Raising a lower bound with cutting planes, one fixed square at a time: the out-of-plane π electrons of diazomethane with its C–H4 and C–H5 bonds stretched to 2.00 Å

Diazomethane (CH₂N₂, SMILES C=[N+]=[N-], with its heavy atoms numbered from the left), with its C–H4 and C–H5 bonds stretched from 1.07 to 2.00 Å. Bond lengths in Å: C–N2 1.25; N2–N3 1.13. We keep 4 electrons in 3 localized RHF/cc-pVDZ orbitals, and freeze the other 18. Filled in the mean field: 1 = π(N2–N3), 2 = π(C–N2). Empty: 3 = π*(C–N2–N3).

Let a_p and b_p remove an up and a down electron from orbital p, and E_pq = a_p†a_q + b_p†b_q. Then H = Σ h_pq E_pq + ½ Σ (pq|rs) (E_pq E_rs − δ_qr E_ps) is defined by these rounded integrals, with h_pq = h_qp and (pq|rs) = (qp|rs) = (rs|pq). Any others are set to zero. That can drop small repulsion integrals, apart from their mean field, which we add to h. With that and the rounding, this H is only a model of the active space. Energies are in millihartree.
h11 = −1721, h22 = −1642, h33 = −1321, h12 = −219, h13 = 24, h23 = 174
(11|11) = 580, (11|22) = 329, (11|33) = 440, (22|22) = 512, (22|33) = 469, (33|33) = 503
(12|12) = 31, (13|13) = 112, (23|23) = 126
(11|12) = 39, (11|13) = 102, (11|23) = −88, (22|12) = 14, (22|13) = −93, (22|23) = −7, (33|12) = 33, (33|13) = −35, (33|23) = −58
(12|13) = −10, (12|23) = −59, (13|23) = −5

E₀ is the lowest energy of this finite-basis H for 4 electrons with total spin 0. ⟨H⟩ is linear in the moments γ_pq = ⟨E_pq⟩ and Γ(pq|rs) = ⟨E_pq E_rs⟩ − δ_qr γ_ps, the spin-free one- and two-electron reduced density matrices (RDMs). As H is real, we can take the state to be real, with γ_pq = γ_qp and Γ(pq|rs) = Γ(rs|pq) = Γ(qp|sr). Minimizing ⟨H⟩ over all values of the moments that meet a chosen set of necessary conditions is a semidefinite program, and gives a lower bound (the variational 2-RDM method, or bootstrap).

Our operators are the excitations E_pq, the triplet excitations M_pq = √6 b_p†a_q, the singlet pairs S_pq = b_q a_p + b_p a_q, the triplet pairs T_pq = √6 a_q a_p, the hole pairs S† and T†, and c_p = √2 a_p and c†. The square roots only clear fractions. Averaging a state over all directions of its spin leaves γ and Γ unchanged, so we always do so, for trial states too. Then γ and Γ determine the averages of our operators' products. Normal ordering gives
⟨M_pq†M_rs⟩ = 3δ_pr γ_qs − Γ(qp|rs) − 2Γ(qs|rp)
⟨S_pq†S_rs⟩ = Γ(pr|qs) + Γ(ps|qr)
⟨c_p†c_q⟩ = γ_pq
For holes, replace γ_pq by 2δ_pq − γ_pq, and add 2δ_pq w_rs + 2δ_rs w_pq − δ_ps w_rq − δ_rq w_ps to each Γ(pq|rs), where w = δ − γ.

The N-representability conditions that we impose are:
- Sum rules, two for the number of electrons and one for the total spin: R = Σ γ_pp − 4, R_pq = Σ_r Γ(pq|rr) − 3γ_pq and V_pq = Σ_r Γ(pr|rq) are zero.
- Box bounds: 0 ≤ γ_pp ≤ 2, 0 ≤ Γ(pp|qq) ≤ 4, and any other γ is within ±1 and Γ within ±2.
- ⟨A†A⟩ ≥ 0 for each single operator A above.
- The square O†O has ⟨O†O⟩ ≥ 0 for every real combination O of the operators in a chosen basis, so that their moment matrix ⟨A†B⟩ is positive semidefinite. It has a block for each type of operator, and the constant 1 counts as type E. Complete blocks give the P (S, T), Q (S†, T†) and G (E, M) conditions. With only two holes, Q alone would already be exact.

This H is small enough to diagonalize, so we do that first. To make a trial state, we take the main kets of the exact lowest state, and optimize and round their amplitudes. This trial state, which we don't normalize, gives an upper bound. In its kets, pq creates the singlet pair a_p†b_q† + a_q†b_p†, and pp creates a_p†b_p†.
ψ = 50|11 22⟩ − 7|11 33⟩ − 5|22 33⟩ − 2|12 33⟩ − |11 23⟩
Its energy is U ≈ −4410.197, and its correlation energy, counted from its first ket, is 30. The orbitals hold 1.98, 1.96 and 0.06 electrons. By the gap we mean U minus the lower bound, and by a gain or loss a rise or fall of the lower bound. We also solve with complete blocks beforehand, and use that bound and E₀ to judge our progress and decide when to stop.

We start with the operators that act on a single orbital:
Complete blocks: c, c†
Block E: 1, E11, E22, E33
Block M: M11, M22, M33
Block S: S11, S22, S33
Block S†: S11†, S22†, S33†
The bound is then −6191.

Instead of enlarging the basis, we now add cutting planes: single conditions ⟨O†O⟩ ≥ 0, in which O has up to 4 terms with fixed coefficients. The most violated cut on a few operators is the lowest eigenvector of their moment matrix at the minimizer. We also try 1 − θ times that matrix plus θ times the trial state's, which favours an O that nearly annihilates ψ. The eigenvectors are scaled and rounded to integers.

If the square averages to −v at the minimizer and to s in ψ, then moving the minimizer a fraction v/(v + s) of the way to ψ satisfies the cut. So its gain has the ceiling gap × v/(v + s). At each step we search all the operators, in the basis or not, for small sets that give a violated cut, and shortlist up to ten by cheap estimates that use ψ. We make their cuts for θ = 0, 0.5, 0.8 and 0.95, and discard any that the minimizer satisfies. We try the rest by solving again, and keep the best. Those that we show or work through are picked afterwards: the winner, and a random sample that favours cuts from the same set. Choices are made before rounding, and ties or very near ties are broken arbitrarily. Gains, losses and computed bounds follow from the rounded gaps, so a very small gain or loss shows as zero. Moments, matrix entries, weights and other diagnostics are each rounded from unrounded values, so they can disagree in the last digits, or show as zero when small. Numbers are computed in floating point unless they are called proved. Proved bounds are rounded outwards, and the windows between them come from the printed numbers, as do percentages. By the minimizer we mean the optimal moments, taken near their analytic centre if they aren't unique.

The dual solution is a certificate: it writes ⟨H⟩ as the bound plus nonnegative terms, such as weighted squares. A term's slack is its value in ψ, so the slacks add up to the gap and show where the bound, or ψ, falls short. In a tight certificate, an operator's square can therefore have a large weight only if the operator nearly annihilates ψ. A certificate's split into squares isn't unique, so squares that we quote in different places can come from different splits.

Step 1. The gap is 1781. We try 10 cuts, and show 5.
Terms with most slack, taking at most one from each block: 274(2 + Γ(11|13)) has 548; 170(2 − Γ(13|22)) has 340; 118(2 − Γ(12|32)) has 236.
The minimizer has Γ(11|13) = −2 (0.00 in ψ; coefficient 204 in ⟨H⟩, counting every term with this moment). For A = M11 and B = M13,
⟨A†A⟩ = 3γ11 − 3Γ(11|11) = 0
⟨A†B⟩ = 3γ13 − 3Γ(11|13) = 6, ⟨B†B⟩ = 3γ33 − 2Γ(11|33) − Γ(13|31) = 0.10
In ψ, these entries are 0.01; 0, 0.07.
θ | O | ⟨O†O⟩ | in ψ | ceiling | gain
0 | A − B | −12 | 0.1 | 1766 | 543
0.95 | M12 + M13 + M22 | −36 | 0.1 | 1776 | 300
0 | S11† + S12† − S22† − S23† | −40 | <0.1 | 1781 | 224
0.95 | S11† + S13† | −7.9 | 0.04 | 1772 | 543
0.5 | S12† − S22† − S23† | −24 | 0.1 | 1774 | 356
We keep the square of M11 − M13. Since M13 puts an electron into the nearly full π(N2–N3), it nearly annihilates ψ, and its square averages to only 0.067 there.

Step 2. The gap is 1238. We try 8 cuts, and show 5.
Slack in each block or other part of the certificate, leaving out any that rounds to zero: box bounds 1226, single operators 1, cuts 4, S† 4, c† 3.
Terms with most slack: 155(2 − Γ(12|23)) has 310; 118(2 − Γ(12|32)) has 236.
The minimizer has Γ(13|22) = 2 (0.00 in ψ; coefficient −186 in ⟨H⟩) and Γ(12|23) = 2 (0.00 in ψ; coefficient −118 in ⟨H⟩). For A = S12† and B = S23†,
⟨A†A⟩ = 2 − γ11 − γ22 + Γ(11|22) + Γ(12|21) = 0
⟨A†B⟩ = −γ13 + Γ(12|23) + Γ(13|22) = 4, ⟨B†B⟩ = 2 − γ22 − γ33 + Γ(22|33) + Γ(23|32) = 0
In ψ, these entries are 0.01; 0.00, 0.00.
θ | O | ⟨O†O⟩ | in ψ | ceiling | gain
0 | A − B | −8.0 | <0.01 | 1238 | 468
0.95 | E11 + E21 − E22 − E23 | −20 | 0.2 | 1226 | 347
0.5 | M12 + M13 + M22 | −36 | 0.1 | 1235 | 306
0.5 | M13 + M22 | −12 | 0.1 | 1228 | 459
0.5 | S11† + S12† − S22† − S23† | −40 | <0.1 | 1238 | 224
We keep the square of S12† − S23†. Since S23† puts an electron into the nearly full π(C–N2), it nearly annihilates ψ, and its square averages to only 0.0015 there.

Step 3. The gap is 770. We try 15 cuts, and show 5.
The minimizer has Γ(12|32) = 2 (0.00 in ψ; coefficient −118 in ⟨H⟩). For A = S13† and B = S22†,
⟨A†A⟩ = 2 − γ11 − γ33 + Γ(11|33) + Γ(13|31) = 0
⟨A†B⟩ = 2Γ(12|32) = 4, ⟨B†B⟩ = 4 − 4γ22 + 2Γ(22|22) = 0.11
In ψ, these entries are 0; 0, 0.08.
θ | O | ⟨O†O⟩ | in ψ | ceiling | gain
0 | A − B | −7.9 | 0.08 | 762 | 232
0 | 2 E12 − 2 E23 − E22 | −28 | 3.9 | 676 | 331
0 | M11 − M12 | −12 | <0.1 | 770 | 45
0.5 | 2 S23 − S11 − S12 + S22 | −38 | 10 | 610 | 113
0.8 | S11† + S12† − S22† − S23† | −32 | <0.1 | 770 | 174
We keep the square of 2 E12 − 2 E23 − E22.

Step 4. The gap is 439. We try 13 cuts, and show 4.
Slack by part: box bounds 370, cuts 61, S† 5, c† 3.
Terms with most slack: 79(2 − Γ(11|23)) has 163; 43(2 + Γ(22|23)) has 84.
The minimizer has Γ(12|22) = −2 (0.01 in ψ; coefficient 28 in ⟨H⟩) and Γ(22|23) = −2 (−0.04 in ψ; coefficient −14 in ⟨H⟩). For A = M12, B = M22 and C = M23,
⟨A†A⟩ = 3γ22 − 2Γ(11|22) − Γ(12|21) = 0.19
⟨A†B⟩ = −3Γ(12|22) = 6, ⟨B†B⟩ = 3γ22 − 3Γ(22|22) = 0
⟨A†C⟩ = −3Γ(12|32) = −1.64, ⟨B†C⟩ = 3γ23 − 3Γ(22|23) = 6, ⟨C†C⟩ = 3γ33 − 2Γ(22|33) − Γ(23|32) = 0.16
In ψ, these entries are 0.06; −0.02, 0.01; 0, 0.02, 0.12.
θ | O | ⟨O†O⟩ | in ψ | ceiling | gain
0 | A − B + C | −27 | 0.2 | 436 | 45
0.8 | 3 E23 − 2 E11 + 2 E22 + E32 | −63 | 1.2 | 431 | 173
0.5 | 2 S13 − 2 S23 − S12 − S22 | −69 | 5.8 | 405 | 86
0.95 | S12† − S13† + S22† + S23† | −34 | <0.1 | 439 | 88
We keep the square of 3 E23 − 2 E11 + 2 E22 + E32. To see why E23 and E32 go together, note that E23|11 33⟩ = E32|11 22⟩. These kets have amplitudes −7 and 50 in ψ, so they cancel in E23 + 0.14 E32. Its square averages to 0.0047 in ψ, against 0.043 for E23 alone.

Step 5. The gap is 266.4. We try 15 cuts, and show 8.
Slack by part: box bounds 167, cuts 57, S† 11, c 8, c† 23.
Terms with most slack: the square of E12 − E23 − 0.5 E22 with weight 50 has 48; 22(2 − Γ(12|33)) has 43; 20(2 − Γ(12|13)) has 40.
The minimizer has Γ(12|32) = 2 (0.00 in ψ; coefficient −118 in ⟨H⟩) and Γ(12|13) = 2 (0.00 in ψ; coefficient −20 in ⟨H⟩). For A = M12, B = M23, C = M13 and D = M31,
⟨A†A⟩ = 3γ22 − 2Γ(11|22) − Γ(12|21) = 0.22
⟨A†B⟩ = −3Γ(12|32) = −6, ⟨B†B⟩ = 3γ33 − 2Γ(22|33) − Γ(23|32) = 0.38
⟨A†C⟩ = 3γ23 − 2Γ(11|23) − Γ(12|31) = −2.98, ⟨B†C⟩ = −2Γ(12|33) − Γ(13|32) = −5.71, ⟨C†C⟩ = 3γ33 − 2Γ(11|33) − Γ(13|31) = 0.22
⟨A†D⟩ = −3Γ(12|13) = −6, ⟨B†D⟩ = −3Γ(13|23) = −6, ⟨C†D⟩ = −3Γ(13|13) = 1.09, ⟨D†D⟩ = 3γ11 − 2Γ(11|33) − Γ(13|31) = 5.40
In ψ, these entries are 0.06; 0, 0.12; 0, −0.056, 0.07; 0.01, −0.23, 0.58, 5.81.
θ | O | ⟨O†O⟩ | in ψ | ceiling | gain
0 | 2A + 2B + C + D | −121 | 6.7 | 252 | 129.8
0.8 | 3A + 3B + 2C + D | −268 | 8.0 | 259 | 136.4
0.95 | A + C + B | −29 | 0.1 | 265 | 98.7
0.5 | 2 M12 + 2 M23 + M31 | −88 | 5.6 | 250 | 93.6
0.8 | S13 − S23 | −7.2 | 0.03 | 265 | 39.5
0.8 | S11† + S13† − S23† | −15 | 0.1 | 265 | 76.0
0 | 2 S23† − S11† − S13† + S33† | −47 | 5.0 | 241 | 101.0
0.8 | S13† − S23† | −7.2 | <0.01 | 266 | 39.5
We keep the square of 3 M12 + 3 M23 + 2 M13 + M31.

Step 6. The gap is 130.0. We try 6 cuts, and show 4.
Slack by part: box bounds 34, cuts 54, S† 14, c 8, c† 20.
Terms with most slack: the square of E12 − E23 − 0.5 E22 with weight 43 has 42; 9.4(2 − Γ(12|13)) has 19.
The minimizer has Γ(12|13) = 2 (0.00 in ψ; coefficient −20 in ⟨H⟩). For A = S11† and B = S23†,
⟨A†A⟩ = 4 − 4γ11 + 2Γ(11|11) = 0.18
⟨A†B⟩ = 2Γ(12|13) = 4, ⟨B†B⟩ = 2 − γ22 − γ33 + Γ(22|33) + Γ(23|32) = 0
In ψ, these entries are 0.04; −0.01, 0.00.
θ | O | ⟨O†O⟩ | in ψ | ceiling | gain
0 | A − B | −7.8 | 0.06 | 129 | 18.4
0.8 | E13 − E21 | −3.8 | 0.08 | 127 | 17.9
0.5 | M11 − M12 | −12 | <0.1 | 130 | 2.6
0.95 | M12 + M22 | −12 | <0.1 | 130 | 13.0
We keep the square of S11† − S23†.

Step 7. The gap is 111.6. We try 10 cuts, and show 4.
The minimizer has Γ(12|22) = 2 (0.01 in ψ; coefficient 28 in ⟨H⟩). For A = M12 and B = M22,
⟨A†A⟩ = 3γ22 − 2Γ(11|22) − Γ(12|21) = 0.28
⟨A†B⟩ = −3Γ(12|22) = −6, ⟨B†B⟩ = 3γ22 − 3Γ(22|22) = 0
In ψ, these entries are 0.06; −0.02, 0.01.
θ | O | ⟨O†O⟩ | in ψ | ceiling | gain
0 | A + B | −12 | <0.1 | 112 | 12.2
0.8 | 7 E21 − E22 | −20 | 5.7 | 87 | 8.4
0.95 | M11 − M12 − M22 | −24 | <0.1 | 112 | 9.6
0.95 | S12† − S22† | −7.3 | 0.13 | 110 | 11.3
We keep the square of M12 + M22.

Step 8. The gap is 99.4. We try 17 cuts, and show 7.
The minimizer has Γ(11|13) = −0.46 (0.00 in ψ; coefficient 204 in ⟨H⟩) and γ11 = 1.90 (1.98 in ψ). For A = M11 and B = M31,
⟨A†A⟩ = 3γ11 − 3Γ(11|11) = 0
⟨A†B⟩ = −3Γ(11|13) = 1.38, ⟨B†B⟩ = 3γ11 − 2Γ(11|33) − Γ(13|31) = 5.34
In ψ, these entries are 0.0093; 0.005, 5.81.
θ | O | ⟨O†O⟩ | in ψ | ceiling | gain
0 | 4A − B | −5.7 | 5.9 | 49 | 5.7
0.5 | 7A − B | −14 | 6.2 | 69 | 9.0
0.8 | 15A − B | −36 | 7.8 | 82 | 3.4
0.95 | 40A − B | −105 | 20 | 83 | 0.9
0.95 | S23 − S33 | −7.5 | 0.13 | 98 | 1.4
0.8 | S13† − S22† − S23† | −12 | 0.1 | 99 | 2.0
0.8 | 15 S13† − S33† | −24 | 3.9 | 86 | 11.5
We keep the square of 15 S13† − S33†.

Step 9. The gap is 87.9. We try 16 cuts, and show 5.
Slack by part: box bounds 4, cuts 56, S† 8, c† 20.
The minimizer has Γ(12|33) = 1.81 (0.04 in ψ; coefficient 66 in ⟨H⟩) and Γ(13|32) = 1.69 (−0.02 in ψ; coefficient −10 in ⟨H⟩). For A = S13†, B = S22† and C = S23†,
⟨A†A⟩ = 2 − γ11 − γ33 + Γ(11|33) + Γ(13|31) = 0
⟨A†B⟩ = 2Γ(12|32) = 0.83, ⟨B†B⟩ = 4 − 4γ22 + 2Γ(22|22) = 0.19
⟨A†C⟩ = −γ12 + Γ(12|33) + Γ(13|32) = 3.46, ⟨B†C⟩ = −2γ23 + 2Γ(22|23) = −2.00, ⟨C†C⟩ = 2 − γ22 − γ33 + Γ(22|33) + Γ(23|32) = 0
In ψ, these entries are 0; 0, 0.08; 0, −0.01, 0.00.
θ | O | ⟨O†O⟩ | in ψ | ceiling | gain
0 | A − B − C | −12 | 0.1 | 87 | 2.0
0.8 | 2A − 2C − B | −39 | <0.1 | 88 | 1.8
0.8 | M23 + M33 | −12 | 0.1 | 87 | 1.4
0 | 2 S11† + 2 S12† + S33† | −43 | 3.0 | 82 | 2.2
0.8 | S12† + S13† | −4.0 | 0.01 | 88 | 1.5
We keep the square of 2 S11† + 2 S12† + S33†.

Step 10. The gap is 85.7. We try 11 cuts, and show 3.
Terms with most slack: the square of E12 − E23 − 0.5 E22 with weight 43 has 42; the square of c2† + 0.55 c1† + 0.2 c3† with weight 178 has 21.
The minimizer has Γ(12|32) = 1.18 (0.00 in ψ; coefficient −118 in ⟨H⟩). For A = S13† and B = S22†,
⟨A†A⟩ = 2 − γ11 − γ33 + Γ(11|33) + Γ(13|31) = 0
⟨A†B⟩ = 2Γ(12|32) = 2.36, ⟨B†B⟩ = 4 − 4γ22 + 2Γ(22|22) = 0.19
In ψ, these entries are 0; 0, 0.08.
θ | O | ⟨O†O⟩ | in ψ | ceiling | gain
0 | A − B | −4.5 | 0.08 | 84 | 15.2
0 | M12 + M23 | −6.6 | 0.18 | 83 | 12.3
0.5 | 3 S13 − S22 | −9.5 | 4.3 | 59 | 0.6
We keep the square of S13† − S22†.

Step 11. The gap is 70.5. We try 12 cuts, and show 5.
The minimizer has Γ(23|33) = 2 (0.01 in ψ; coefficient −116 in ⟨H⟩). For A = M23, B = M33 and C = M32,
⟨A†A⟩ = 3γ33 − 2Γ(22|33) − Γ(23|32) = 0.20
⟨A†B⟩ = −3Γ(23|33) = −6, ⟨B†B⟩ = 3γ33 − 3Γ(33|33) = 0
⟨A†C⟩ = −3Γ(23|23) = 1.05, ⟨B†C⟩ = 3γ23 − 3Γ(23|33) = −5.95, ⟨C†C⟩ = 3γ22 − 2Γ(22|33) − Γ(23|32) = 5.54
In ψ, these entries are 0.123; −0.016, 0.00; 0.813, −0.116, 5.80.
θ | O | ⟨O†O⟩ | in ψ | ceiling | gain
0 | 2A + 2B + C | −61 | 9.0 | 61 | 29.5
0.5 | 3B + 2A + C | −97 | 8.7 | 65 | 31.7
0.8 | A + B | −12 | 0.1 | 70 | 32.3
0.95 | 5 E23 − 3 E33 + E32 | −69 | 1.4 | 69 | 29.9
0.95 | 11 S23† − S33† | −84 | 2.4 | 69 | 39.8
We keep the square of 11 S23† − S33†.

Steps 12 to 15, showing only what we keep:
step | gap | θ | O | ⟨O†O⟩ | in ψ | ceiling | gain
12 | 30.7 | 0.5 | 3 M11 − M13 | −0.53 | 0.15 | 23.9 | 6.2
13 | 24.48 | 0 | S12† − S13† | −0.85 | 0.006 | 24.3 | 0.89
14 | 23.59 | 0.95 | 4 S23† + S22† | −1.2 | 0.01 | 23.4 | 6.96
15 | 16.63 | 0 | 2 S12† + S22† | −0.13 | 0.014 | 15.0 | 1.17

With 15 cuts, the bound is −4425.66 and the gap is 15.46. We stop here to keep the program small. These are the cuts' weights in the final certificate, and what each is now worth:
step | gain when added | weight now | loss if removed now
1 | 543 | 15 | 1.81
2 | 468 | 59 | 466
3 | 331 | 0 | 0.00
4 | 173 | 0 | 0.00
5 | 136.4 | 0.58 | 38.9
6 | 18.4 | 2.4 | 18.7
7 | 12.2 | 32 | 78.7
8 | 11.5 | 0 | 0.00
9 | 2.2 | 0.062 | 2.15
10 | 15.2 | 22 | 68.1
11 | 39.8 | 0.087 | 1.09
12 | 6.2 | 10 | 3.51
13 | 0.89 | 16 | 8.66
14 | 6.96 | 6.1 | 7.68
15 | 1.17 | 18 | 1.17
Putting the cuts' terms into the basis instead (10 more operators), so that the solver can choose the coefficients, leaves a gap of 0.124.

For comparison, we can always take the most violated cut that we find, with θ = 0. To offset the factors √6, we divide the violations in blocks M, T and T† by 3 before comparing them. That gives these cuts and gaps: S11† + S12† − S22† − S23† → 1557; S11† − S12† + S13† + S23† → 1088; 2 S13† + S11† − S22† − S23† → 444; S12† + S13† + S22† − S23† → 205.9; S12† + S13† − S22† → 136.7; S11† + S12† − S22† + S23† → 57.0; 2 S13 − 2 S33 + S12 → 42.8; 2 S23 + 2 S33 − S12 → 17.83; S12 − S33 → 15.35; 3 S33 − 2 S12 − 2 S23 + S22 → 15.24. After as many cuts, the search above had 70.5.

Completing every block, which gives all of P, Q and G, would leave a gap of 0.124. Adding the T1 and T2 conditions as well, ⟨O†O + OO†⟩ ≥ 0 for every cubic O, would leave 0.124.

For a proof in whole numbers, we take the conditions that we chose, and leave out operators or split blocks wherever that loses little. We then search for whole numbers near their sum-of-squares certificate for 20⟨H⟩, by lattice reduction and simulated annealing, having found nothing good enough for 2⟨H⟩, 4⟨H⟩ or 10⟨H⟩. Each Gram matrix Z below is given by its lower triangle. It is positive semidefinite, since in Gaussian elimination every pivot is positive, and so Σ Z_AB ⟨A†B⟩ ≥ 0.

S11†: 3608
S22†: 155 3268
S33†: 594 630 210
Pivots: 3608, 3261, 0.17

c1†: 1445
c2†: 1388 1356
c3†: 21 24 1
Pivots: 1445, 23, 0.05

Single squares, with |O|² = O†O: 82|M11 − M13|² + 12|3 M12 + 3 M23 + 2 M13 + M31|² + 356|M12 + M22|² + 277|3 M11 − M13|² + 1265|S23†|² + 1170|S12† − S23†|² + 428|S13† − S22†|² + 46|S11† − S23†|² + |2 S11† + 2 S12† + S33†|² + 2|11 S23† − S33†|² + 314|S12† − S13†|² + 143|2 S12† + S22†|² + 122|4 S23† + S22†|²
Sum rules: −9157 R + 4715 R11 + 1608 R12 − 1380 R13 + 736 R22 − 2604 R23 + 4181 R33 + 1494 V11 − 56 V12 − 20 V13 − 2470 V22 + 372 V23 + 423 V33
Subtract the averages of all these from 20⟨H⟩. For example, these coefficients of 20⟨H⟩ split as follows:
γ12: −8760 = −1160 (single squares) − 2776 (c†) − 4824 (sum rules)
γ23: 6960 = −804 (single squares) − 48 (c†) + 7812 (sum rules)
Γ(11|23): −3520 = −916 (single squares) − 2604 (sum rules)
Γ(12|21): 620 = 1596 (single squares) − 976 (sum rules)
Γ(12|33): 1320 = −288 (single squares) + 1608 (sum rules)
Γ(13|13): 2240 = −136 (single squares) + 2376 (S†)
Γ(13|31): 2240 = 323 (single squares) + 1917 (sum rules)
Γ(23|23): 2520 = 2520 (S†)
Γ(23|32): 2520 = 4567 (single squares) − 2047 (sum rules)
The remainder is −88514 + 5γ33 − 8Γ(11|12) + 2Γ(11|13) − 3Γ(11|22) + 8Γ(13|23) + 4Γ(22|33), which by the box bounds is at least −88562.
So E₀ ≥ −88562/20. The computed bound was −4425.66, so this shorter proof gives up 2.44.

With the trial state, we have proved −4428.10 ≤ E₀ ≤ −4410.19, a window of 17.91, or 60% of ψ's correlation energy. Our earlier diagonalization gave E₀ ≈ −4410.32, so the lower bound is off by 17.78 and the upper by 0.13.